Two electrons on a ring with two barriers

Two electrons (ħ = m = 1) move in the continuum on a ring of circumference 10, with −5 ≤ x ≤ 5, in the potential v(x) = 2χ[−3, −2] + 0.2χ[2, 3], where χ is 1 on its interval and 0 elsewhere. They have the softened Coulomb repulsion w(r) = 1/√(r² + 1) along the chord r = (10/π)|sin(πΔx/10)|. E is the lowest singlet without flux. What does a flux Φ of half a quantum do?

Bounds, including those on w and one-electron levels, are rounded outwards (lower ones down, upper ones up). Tabulated gaps come from the printed numbers.

The lowest one-electron levels are:
Φ | orbital | free wavenumber | energy to first order in v | certified at least
0 | 1 | 0 | 0 + 0.220 | 0.079
0 | 2, 3 | ±(1/5)π | 0.197 + 0.220 ± 0.206 | 0.208, 0.449
0 | 4, 5 | ±(2/5)π | 0.790 + 0.220 ± 0.167 | 0.831, 1.158
½ | 1, 2 | ±(1/10)π | 0.049 + 0.220 ± 0.177 | 0.087, 0.185
Dropping w gives E ≥ 2 × 0.079 = 0.158, and w ≥ w(10/π) ≥ 0.299 raises that to 0.457.

A preliminary trial state gives E ≤ 0.6. Bazley's inequality w ≥ P[P(w + c)⁻¹P]⁻¹P − c holds for any projection P and shift c > 0. If P keeps the orbital products with energy under the cutoff 0.6 + c, all others stay at or above 0.6, and a finite matrix gives the bound. For the orbitals (1,1) alone, ⟨w⟩ ≈ 0.543 would become 1/1.933 − 0.05 ≈ 0.467 at c = 0.05. The cutoff 0.65 keeps (1,1), (1,2), (1,3) and (2,2), where 1/(w + 0.05) ≈ [[1.933, 0, −0.253, −0.498], [0, 1.546, 0, 0], [−0.253, 0, 1.770, 0.321], [−0.498, 0, 0.321, 2.024]]. From unrounded entries and orbital energies, H becomes [[0.6667, 0, 0.0564, 0.1284], [0, 0.8848, 0, 0], [0.0564, 0, 1.0664, −0.0791], [0.1284, 0, −0.0791, 0.9050]], which gives 0.595. The final trial state's main configurations in the first eight orbitals have these uncertified weights.
orbitals | energy | in that matrix's lowest state | in the final trial state
(1,1) | 2 × 0.079 = 0.158 | 0.7961 | 0.7765
(2,2) | 2 × 0.208 = 0.416 | 0.1727 | 0.1823
(1,3) | 0.079 + 0.449 = 0.528 | 0.0312 | 0.0344
(3,3) | 2 × 0.449 = 0.898 | left out | 0.0059
(2,4) | 0.208 + 0.831 = 1.039 | left out | 0.0008
all others | – | under 0.0005 | 0.0001

Rayleigh–Ritz gives upper bounds, and gaps are relative to w's effect, 0.441.
c | cutoff | states | lower | upper | gap | time
0.05 | 0.65 | 4 | 0.5956 | 0.6045 | 2.0% | 40 ms
1 | 1.6 | 11 | 0.59884 | 0.59910 | 0.059% | 40 ms
3 | 3.6 | 27 | 0.598916 | 0.598952 | 0.0082% | 40 ms
10 | 10.6 | 86 | 0.598921 | 0.598934 | 0.0029% | 50 ms
So 0.598921 ≤ E ≤ 0.598934. Even without w, the enclosures of the orbital energies would leave a gap of 8.6×10⁻⁶. The trial state has ⟨w⟩ ≈ 0.375 and largest natural occupations 1.616, 0.366, 0.018, under 0.001.

The same method encloses the other states.
state | bound without w | main orbitals and weight | lower | upper | minus E
lowest triplet at Φ = 0 | 0.287 | (1,2), 99% | 0.6351776 | 0.6351873 | [0.0362436, 0.0362663]
lowest singlet at Φ = ½ | 0.174 | (1,1), 71% | 0.6146074 | 0.6146160 | [0.0156734, 0.0156950]
lowest triplet at Φ = ½ | 0.272 | (1,2), 99% | 0.621956 | 0.621970 | [0.023022, 0.023049]
The flux raises the ground state by between 0.0156734 and 0.0156950. The ground state is a singlet at both fluxes.

Other repulsions give:
w | ground state at Φ = 0 | at Φ = ½ | shift
0.1/√(r² + 1) | singlet [0.21193, 0.21194] | singlet [0.22845, 0.22847] | [0.01651, 0.01654]
0.25/√(r² + 1) | singlet [0.28655, 0.28657] | singlet [0.30406, 0.30407] | [0.01749, 0.01752]
0.5/√(r² + 1) | singlet [0.39981, 0.39983] | singlet [0.41742, 0.41744] | [0.01759, 0.01763]
1.5/√(r² + 1) | singlet [0.77993, 0.77996] | triplet [0.79184, 0.79187] | [0.01188, 0.01194]